Casimir bounds for spins 3/2 on a 15-site fragment of the triangular lattice

All 15 sites have spin s = 3/2. H = Σ J Sᵢ·Sⱼ over 26 bonds:
J = 1 on 1–2, 2–4, 2–5, 3–4, 3–7, 4–5, 4–7, 4–8, 5–6, 5–8, 5–9, 6–9, 7–8, 7–10, 7–11, 8–9, 8–11, 8–12, 9–12, 9–13, 10–11, 11–12, 11–14, 12–13, 12–14, 14–15
Bound E₀, the lowest of its 1.1×10⁹ energies, by splitting H into solvable pieces.

Bounds, including those in the coupled state's steps, are rounded outwards (lower ones down, upper ones up). Gaps, the slack and its shares come from the printed numbers.

If H is a sum of pieces, E₀ is at least the sum of their lowest eigenvalues. S(A) sums the spins on the sites A, so S(A)² = Σ s(s+1) + 2Σ Sᵢ·Sⱼ. Two such spins of sizes a and b, coupled to c (written a ⊗ b → c), have S(A)·S(B) = [c(c+1) − a(a+1) − b(b+1)]/2. Images are under the 4 symmetries generated by (3 6)(4 5)(7 9)(10 13)(11 12) and (1 15)(2 14)(3 10)(4 11)(5 12)(6 13).

Minimizing each bond, E₀ ≥ −26×(3/2)×(3/2 + 1) = −97.5. That would need S₈·S(4,5,7,9,11,12) = −6×3.75 = −22.5, below its minimum −15.

A star is a site with some of its neighbours. A linear program shares the couplings among stars:
  0.5 S₈·S(4,5,7,9,11,12) ≥ −0.5×(3/2)×(9 + 1) = −7.5
  0.5 S₄·S(2,3,5,7,8) ≥ −0.5×(3/2)×(15/2 + 1) = −6.375; likewise S₅·S(2,4,6,8,9), S₁₁·S(7,8,10,12,14) and S₁₂·S(8,9,11,13,14)
  0.5 S₇·S(3,4,8,10,11) ≥ −0.5×(3/2)×(15/2 + 1) = −6.375; likewise S₉·S(5,6,8,12,13)
  0.5 S₂·S(1,4) ≥ −0.5×(3/2)×(3 + 1) = −3; likewise S₂·S(1,5), S₁₄·S(11,15) and S₁₄·S(12,15)
  0.5 S₃·S(4,7) ≥ −0.5×(3/2)×(3 + 1) = −3; likewise S₆·S(5,9), S₁₀·S(7,11) and S₁₃·S(9,12)
Pairs in several pieces get their full J: 2×0.5 = 1 on 1–2, 2–4, 3–4, 3–7, 4–5, 4–7, 4–8, 7–8 (and pairs equivalent by symmetry). So E₀ ≥ −7.5 − 4×6.375 − 2×6.375 − 4×3 − 4×3 = −69.75. No weights do better: ⟨Sᵢ·Sⱼ⟩ = −3.75 on 1–2; −2.25 on 2–4, 4–5, 4–8; −3.5625 on 3–4; −2.4375 on 3–7, 4–7; −3 on 7–8 (and images) obeys all such inequalities at this energy. But it makes S(3,4,7)² = 11.25 + 2×(−3.5625 − 2×2.4375) = −5.625, below its minimum 0.75.

Adding triangles:
  S₂·S(1,4,5) ≥ −(3/2)×(9/2 + 1) = −8.25; likewise S₁₄·S(11,12,15)
  0.5 S(3,4,7)² ≥ 0.5×(1/2)×(3/2) = 0.375; likewise S(5,6,9)², S(7,10,11)² and S(9,12,13)²
  0.5 S(4,5,8)² ≥ 0.5×(1/2)×(3/2) = 0.375; likewise S(8,11,12)²
  S₈·S(7,9) ≥ −(3/2)×(3 + 1) = −6
Subtract the squares' s(s+1) terms, 9×3.75 = 33.75. So E₀ ≥ −2×8.25 + 4×0.375 + 2×0.375 − 6 − 33.75 = −54. Bicliques such as S(2,8)·S(4,5) gain nothing.

S(A)², S(B)² and S(A)·S(B) commute, so mixed pieces are solvable too, bonded or not:
  −(1/8) S(1,2)·S(4,5) + (3/16) S(1,2)² is least at 1 ⊗ 3 → 4: −(1/8)×3 + (3/16)×2 = 0 [2 images]
  (5/8) S₂·S(1,4,5) + (5/48) S(1,4,5)² is least at 3/2 ⊗ 9/2 → 3: (5/8)×(−33/4) + (5/48)×(99/4) = −165/64 [2 images]
  (1/2) S(2,8)·S(4,5) + (19/48) S(4,5)² is least at 3 ⊗ 2 → 1: (1/2)×(−8) + (19/48)×6 = −13/8 [2 images]
  (1/2) S(3,8)·S(4,7) + (1/3) S(4,7)² is least at 3 ⊗ 3 → 0: (1/2)×(−12) + (1/3)×12 = −2 [4 images]
  (1/2) S₃·S(4,7) + (1/6) S(4,7)² is least at 3/2 ⊗ 2 → 1/2: (1/2)×(−9/2) + (1/6)×6 = −5/4 [4 images]
  −(1/12) S₁·S₄ ≥ −(1/12)×(3/2)×(3/2) = −3/16; likewise S₁·S₅, S₁₁·S₁₅ and S₁₂·S₁₅
Pairs in several pieces get their full J: 5/8 + 3/8 = 1 on 1–2; 5/24 − 1/12 − 1/8 = 0 on 1–4; 5/8 + 1/2 − 1/8 = 1 on 2–4; 2×1/2 = 1 on 3–4, 3–7, 4–8, 7–8; 19/24 + 5/24 = 1 on 4–5; 2/3 + 1/3 = 1 on 4–7 (and pairs equivalent by symmetry). Subtract the squares' s(s+1) terms, (167/24)×(15/4) = 835/32. So E₀ ≥ −2×165/64 − 2×13/8 − 4×2 − 4×5/4 − 4×3/16 − 835/32 = −193/4.

Any state's mean energy bounds E₀ from above. A collinear state with 2, 3, 6, 8, 10, 13, 14 down frustrates 4–5, 4–7, 5–9, 7–11, 9–12, 11–12 and gives −20×2.25 + 6×2.25 = −31.5. In a coupled state Sᵢ acts as gᵢS(A) (projection theorem), with g = 1 at first. Joining A to B adds the energy K times the product S(A)·S(B), where K = Σ J gᵢgⱼ over the bonds between them:
  Align S(1,4,5) to 9/2: g = 1/3, inner bonds 1×2.25 = 2.25.
  Align S(3,10) to 3: g = 1/2.
  Align S(8,13,14) to 9/2: g = 1/3.
  Align S(11,15) to 3: g = 1/2.
  S(1,4,5) with S₂, 9/2 ⊗ 3/2 → 3: product (12 − 24.75 − 3.75)/2 = −8.25, K = 3×1×(1/3) = 1, energy −8.25; g scales by (24.75 − 8.25)/12 = 11/8 and −3/8.
  S(1,2,4,5) with S₉, 3 ⊗ 3/2 → 9/2: product (24.75 − 12 − 3.75)/2 = 4.5, K = 1×(11/24) = 11/24, energy 2.0625; g scales by (12 + 4.5)/24.75 = 2/3 and 1/3.
  S(1,2,4,5,9) with S₆, 9/2 ⊗ 3/2 → 3: product (12 − 24.75 − 3.75)/2 = −8.25, K = 1×(11/36) + 1×(1/3) = 23/36, energy −253/48; g scales by (24.75 − 8.25)/12 = 11/8 and −3/8.
  S(3,10) with S₇, 3 ⊗ 3/2 → 3/2: product (3.75 − 12 − 3.75)/2 = −6, K = 2×1×(1/2) = 1, energy −6; g scales by (12 − 6)/3.75 = 8/5 and −3/5.
  S(1,2,4,5,6,9) with S(11,15), 3 ⊗ 3 → 6: product (42 − 12 − 12)/2 = 9, K = 0, energy 0; g scales by 1/2 and 1/2.
  S(1,2,4,5,6,9,11,15) with S(3,7,10), 6 ⊗ 3/2 → 9/2: product (24.75 − 42 − 3.75)/2 = −10.5, K = 1×(121/576)×(4/5) + 1×(−3/5)×(121/576) + 1×(−3/5)×(1/4) + 1×(1/4)×(4/5) = 53/576, energy −371/384; g scales by (42 − 10.5)/24.75 = 14/11 and −3/11.
  S(1…7,9,10,11,15) with S₁₂, 9/2 ⊗ 3/2 → 6: product (42 − 24.75 − 3.75)/2 = 6.75, K = 1×(7/24) + 1×(7/22) = 161/264, energy 1449/352; g scales by (24.75 + 6.75)/42 = 3/4 and 1/4.
  S(1…7,9,10,11,12,15) with S(8,13,14), 6 ⊗ 9/2 → 3/2: product (3.75 − 42 − 24.75)/2 = −31.5, K = 2×1×(77/384)×(1/3) + 1×(27/220)×(1/3) + 2×1×(7/32)×(1/3) + 3×1×(21/88)×(1/3) + 3×1×(1/4)×(1/3) > 0.80905, energy < −25.485.
So E₀ ≤ 2.25 − 8.25 + 2.0625 − 253/48 − 6 − 371/384 + 1449/352 − 25.485 < −37.543, with S = 3/2.

method | certified E₀ | relative gap to −41.526
26 bonds | ≥ −97.500 | 135%
+ 225 stars | ≥ −69.750 | 68%
+ 12 triangles | ≥ −54.000 | 30%
+ 12 bicliques | ≥ −54.000 | 30%
18 pieces as above | ≥ −48.250 | 16%
best mixed pieces found on pairs, ≤ 6 connected sites, stars or bicliques (0.5 s) | ≥ −46.796 | 13%
SDP, ⟨O†O⟩ ≥ 0 for O linear in the spins (34 moments, <0.1 s) | ≥ −55.313 | 33%
SDP, O quadratic (1509 moments, 4 s) | ≥ −42.682 | 2.8%
collinear | ≤ −31.500 | 24%
coupled | ≤ −37.543 | 9.6%
matrix-product state (80 multiplets kept, S = 1/2, 5 s) | ≤ −41.526 | 0

Uncertified ⟨Sᵢ·Sⱼ⟩, averaged over images, in the matrix-product state (coupled state in brackets): −3.13 (−2.63) on 1–2, −1.83 (−2.66) on 2–4, −2.36 (−2.25) on 3–4, −2.19 (−2.76) on 3–7, −0.15 (2.20) on 4–5, 0.33 (1.73) on 4–7, −1.73 (−2.34) on 4–8, −1.94 (−1.79) on 7–8. The last split's slack, −41.526 + 48.25 = 6.724, divides among its pieces by how far their means in that state (from unrounded correlations) exceed their minima:
piece | mean | minimum | share with images
0.5 S(3,8)·S(4,7) + (1/3) S(4,7)² | −1.386 | −2 | 37%
0.5 S(2,8)·S(4,5) + (19/48) S(4,5)² | −0.70 | −1.625 | 28%
0.5 S₃·S(4,7) + (1/6) S(4,7)² | −0.913 | −1.25 | 20%
−0.125 S(1,2)·S(4,5) + 0.1875 S(1,2)² | 0.31 | 0 | 9%
−(1/12) S₁·S₄ | −0.128 | −0.1875 | 4%
0.625 S₂·S(1,4,5) + (5/48) S(1,4,5)² | −2.46 | −165/64 | 4%
Rounding makes the shares total 102%.